A rational local energy for a quadratic-plus-octic potential in two dimensions

(a) A particle in two dimensions has H = −∇² + V with V = 9r⁸ + r²/2 (ħ²/2m = 1). E₀ is its lowest energy. Bound E₀ by Barta's inequality, with a polynomial factor in the positive function, and by a trial state.
(b) E₀ is its lowest energy with angular momentum ℓ = 1. The rest is as in (a).
(c) E₀ is its lowest energy with angular momentum ℓ = 2. The rest is as in (a).

Bounds are rounded outwards (lower ones down, upper ones up). Gaps and percentages come from the rounded numbers as printed.

(a) The ground state has no node, so work among radial states. Here ∇²ψ = ψ″ + ψ′/r, with weight r.

If ψ > 0 and U = Hψ/ψ, the energy of any gψ is ∫ψ²(g′² + Ug²) with the same weight, so E₀ ≥ inf U.

Take ψ = φ = e^(−r²). Then
  ψ′/φ = −2r
  ∇²ψ/φ = 4r² − 4
  U = 9r⁸ − 7r²/2 + 4
  U − 11/4 = 9r⁸ − 7r²/2 + 5/4 = (r² − 1/2)²(9r⁴ + 9r² + 11/4) + 4(r² − 3/8)² ≥ 0
so E₀ ≥ 11/4 = 2.75.

Take ψ = (1 + r²)φ with φ = e^(−15r²/8). Then
  ψ′/φ = −15r³/4 − 7r/4
  ∇²ψ/φ = 225r⁴/16 − 135r²/16 − 7/2
  U = (9r¹⁰ + 9r⁸ − 217r⁴/16 + 143r²/16 + 7/2)/(1 + r²)
  (r² + 1)(U − 7/2) = 9r¹⁰ + 9r⁸ − 217r⁴/16 + 87r²/16 = r²(r² − 1/2)²(9r⁴ + 18r² + 47/4) + 4r²(r² − 101/128)² + 39r²/4096 ≥ 0
so E₀ ≥ 7/2 = 3.5.

Take ψ = (1 + 11r²/6 + 2r⁴)φ with φ = e^(−3r²). Then
  ψ′/φ = −12r⁵ − 3r³ − 7r/3
  ∇²ψ/φ = 72r⁶ − 54r⁴ + 2r² − 14/3
  U = (18r¹² + 33r¹⁰/2 + 9r⁸ − 71r⁶ + 659r⁴/12 − 3r²/2 + 14/3)/(1 + 11r²/6 + 2r⁴)
  (12r⁴ + 11r² + 6)(U − 109/27) = 108r¹² + 99r¹⁰ + 54r⁸ − 426r⁶ + 5059r⁴/18 − 1442r²/27 + 34/9 = (r² − 2/3)²[(r² − 1/6)²(108r⁴ + 96r² + 290) + 183r⁶ + 69r⁴] + (r² − 4/9)² ≥ 0
so E₀ ≥ 109/27 > 4.03.

Upper bound, from the last function. Averaging over the normalized φ², ⟨rⁿ⁺²⟩/⟨rⁿ⟩ = (n + 2)/12, so ⟨r²⟩ = 1/6, ⟨r⁴⟩ = 1/18, ⟨r⁶⟩ = 1/36, ⟨r⁸⟩ = 1/54, ⟨r¹⁰⟩ = 5/324, ⟨r¹²⟩ = 5/324, ⟨r¹⁴⟩ = 35/1944 and ⟨r¹⁶⟩ = 35/1458. Then
  norm = ⟨4r⁸ + 22r⁶/3 + 265r⁴/36 + 11r²/3 + 1⟩ = 2/27 + 11/54 + 265/648 + 11/18 + 1 = 1489/648
  kinetic = ⟨144r¹⁰ + 72r⁸ + 65r⁶ + 14r⁴ + 49r²/9⟩ = 20/9 + 4/3 + 65/36 + 7/9 + 49/54 = 761/108
  potential = ⟨36r¹⁶ + 66r¹⁴ + 265r¹²/4 + 35r¹⁰ + 38r⁸/3 + 265r⁶/72 + 11r⁴/6 + r²/2⟩ = 70/81 + 385/324 + 1325/1296 + 175/324 + 19/81 + 265/2592 + 11/108 + 1/12 = 10723/2592
and E₀ ≤ (761/108 + 10723/2592)/(1489/648) = 28987/5956 < 4.87.

So 4.03 ≤ E₀ ≤ 4.87, a gap of 18% of the zero-point energy. Numerically (uncertified) E₀ ≈ 4.541. On the same scale the lower bounds 2.75, 3.50 and 4.03 miss it by 39%, 23% and 11%, and the upper by 7.2%.

(b) Writing ψ = re^(iθ)f(r) makes f a radial function in 4 dimensions, with ∇²f = f″ + 3f′/r and weight r³.

If f > 0 and U = Hf/f, the energy of any gf is ∫f²(g′² + Ug²) with the same weight, so E₀ ≥ inf U.

Take f = φ = e^(−3r²/2). Then
  f′/φ = −3r
  ∇²f/φ = 9r² − 12
  U = 9r⁸ − 17r²/2 + 12
  U − 513/64 = 9r⁸ − 17r²/2 + 255/64 = 9(r⁴ − 3/8)² + (27/4)(r² − 17/27)² + 37/864 ≥ 0
so E₀ ≥ 513/64 > 8.01.

Take f = (1 + r²)φ with φ = e^(−9r²/4). Then
  f′/φ = −9r³/2 − 5r/2
  ∇²f/φ = 81r⁴/4 − 63r²/4 − 10
  U = (9r¹⁰ + 9r⁸ − 79r⁴/4 + 65r²/4 + 10)/(1 + r²)
  (r² + 1)(U − 427/48) = 9r¹⁰ + 9r⁸ − 79r⁴/4 + 353r²/48 + 53/48 = (r² − 2/3)²(9r⁶ + 21r⁴ + 24r² + 159/64) + 83r⁴/192 ≥ 0
so E₀ ≥ 427/48 > 8.89.

Take f = (1 + 5r²/3 + 3r⁴)φ with φ = e^(−7r²/2). Then
  f′/φ = −21r⁵ + r³/3 − 11r/3
  ∇²f/φ = 147r⁶ − 511r⁴/3 + 83r²/3 − 44/3
  U = (27r¹² + 15r¹⁰ + 9r⁸ − 291r⁶/2 + 1027r⁴/6 − 163r²/6 + 44/3)/(1 + 5r²/3 + 3r⁴)
  (9r⁴ + 5r² + 3)(U − 81/8) = 81r¹² + 45r¹⁰ + 27r⁸ − 873r⁶/2 + 3379r⁴/8 − 1057r²/8 + 109/8 = (r² − 1/4)²[(r² − 3/4)²(81r⁴ + 207r² + 2125/8) + 64(r² − 1)² + r²/2 + 43/256] + 133r²/512 + 1131/4096 ≥ 0
so E₀ ≥ 81/8 > 10.12.

Upper bound. The mean energy of any trial state is at least E₀. The state f = e^(−ar²/2) has ⟨rⁿ⁺²⟩/⟨rⁿ⟩ = (n + 4)/(2a), and kinetic energy 2a. So ⟨H⟩ = 2a + 1080/a⁴ + 1/a, which has a minimum near a = 4.67, and a = 5 gives E₀ ≤ 10 + 216/125 + 1/5 = 1491/125 < 11.93.

A more flexible state does better. Take f = (1 + 5r²)φ with φ = e^(−7r²/2), so that f′/φ = 3r − 35r³. Averaging over the normalized φ², ⟨rⁿ⁺²⟩/⟨rⁿ⟩ = (n + 4)/14, so ⟨r²⟩ = 2/7, ⟨r⁴⟩ = 6/49, ⟨r⁶⟩ = 24/343, ⟨r⁸⟩ = 120/2401, ⟨r¹⁰⟩ = 720/16807 and ⟨r¹²⟩ = 720/16807. Then
  norm = ⟨25r⁴ + 10r² + 1⟩ = 150/49 + 20/7 + 1 = 339/49
  kinetic = ⟨1225r⁶ − 210r⁴ + 9r²⟩ = 600/7 − 180/7 + 18/7 = 438/7
  potential = ⟨225r¹² + 90r¹⁰ + 9r⁸ + 25r⁶/2 + 5r⁴ + r²/2⟩ = 162000/16807 + 64800/16807 + 1080/2401 + 300/343 + 30/49 + 1/7 = 37393/2401
and E₀ ≤ (438/7 + 37393/2401)/(339/49) < 11.30.

So 10.12 ≤ E₀ ≤ 11.30, a gap of 11% of the height above the bottom of the well. Numerically (uncertified) E₀ ≈ 11.065. On the same scale the lower bounds 8.01, 8.89 and 10.12 miss it by 28%, 20% and 8.5%, and the upper bounds 11.93 and 11.30 by 7.8% and 2.1%.

(c) Writing ψ = r²e^(2iθ)f(r) makes f a radial function in 6 dimensions, with ∇²f = f″ + 5f′/r and weight r⁵.

Take f = φ = e^(−2r²). Then
  f′/φ = −4r
  ∇²f/φ = 16r² − 24
  U = 9r⁸ − 31r²/2 + 24
  U − 91/6 = 9r⁸ − 31r²/2 + 53/6 = 9(r⁴ − 7/12)² + (21/2)(r² − 31/42)² + 17/336 ≥ 0
so E₀ ≥ 91/6 > 15.16.

Take f = (1 + r² + 4r⁴)φ with φ = e^(−4r²). Then
  f′/φ = −32r⁵ + 8r³ − 6r
  ∇²f/φ = 256r⁶ − 384r⁴ + 112r² − 36
  U = (36r¹² + 9r¹⁰ + 9r⁸ − 254r⁶ + 769r⁴/2 − 223r²/2 + 36)/(1 + r² + 4r⁴)
  (4r⁴ + r² + 1)(U − 107/6) = 36r¹² + 9r¹⁰ + 9r⁸ − 254r⁶ + 1879r⁴/6 − 388r²/3 + 109/6 = (r² − 1/3)²[r²(r² − 1)²(36r² + 105) + 201(r² − 517/603)² + 28865/94068] + (121/52)(r² − 85/99)² ≥ 0
so E₀ ≥ 107/6 > 17.83.

Upper bound, from the last function. Averaging over the normalized φ², ⟨rⁿ⁺²⟩/⟨rⁿ⟩ = (n + 6)/16, so ⟨r²⟩ = 3/8, ⟨r⁴⟩ = 3/16, ⟨r⁶⟩ = 15/128, ⟨r⁸⟩ = 45/512, ⟨r¹⁰⟩ = 315/4096, ⟨r¹²⟩ = 315/4096, ⟨r¹⁴⟩ = 2835/32768 and ⟨r¹⁶⟩ = 14175/131072. Then
  norm = ⟨16r⁸ + 8r⁶ + 9r⁴ + 2r² + 1⟩ = 45/32 + 15/16 + 27/16 + 3/4 + 1 = 185/32
  kinetic = ⟨1024r¹⁰ − 512r⁸ + 448r⁶ − 96r⁴ + 36r²⟩ = 315/4 − 45 + 105/2 − 18 + 27/2 = 327/4
  potential = ⟨144r¹⁶ + 72r¹⁴ + 81r¹² + 26r¹⁰ + 13r⁸ + 9r⁶/2 + r⁴ + r²/2⟩ = 127575/8192 + 25515/4096 + 25515/4096 + 4095/2048 + 585/512 + 135/256 + 3/16 + 3/16 = 262767/8192
and E₀ ≤ (327/4 + 262767/8192)/(185/32) < 19.69.

So 17.83 ≤ E₀ ≤ 19.69, a gap of 9.7% of the height above the bottom of the well. Numerically (uncertified) E₀ ≈ 19.234. On the same scale the lower bounds 15.16 and 17.83 miss it by 21% and 7.3%, and the upper by 2.4%.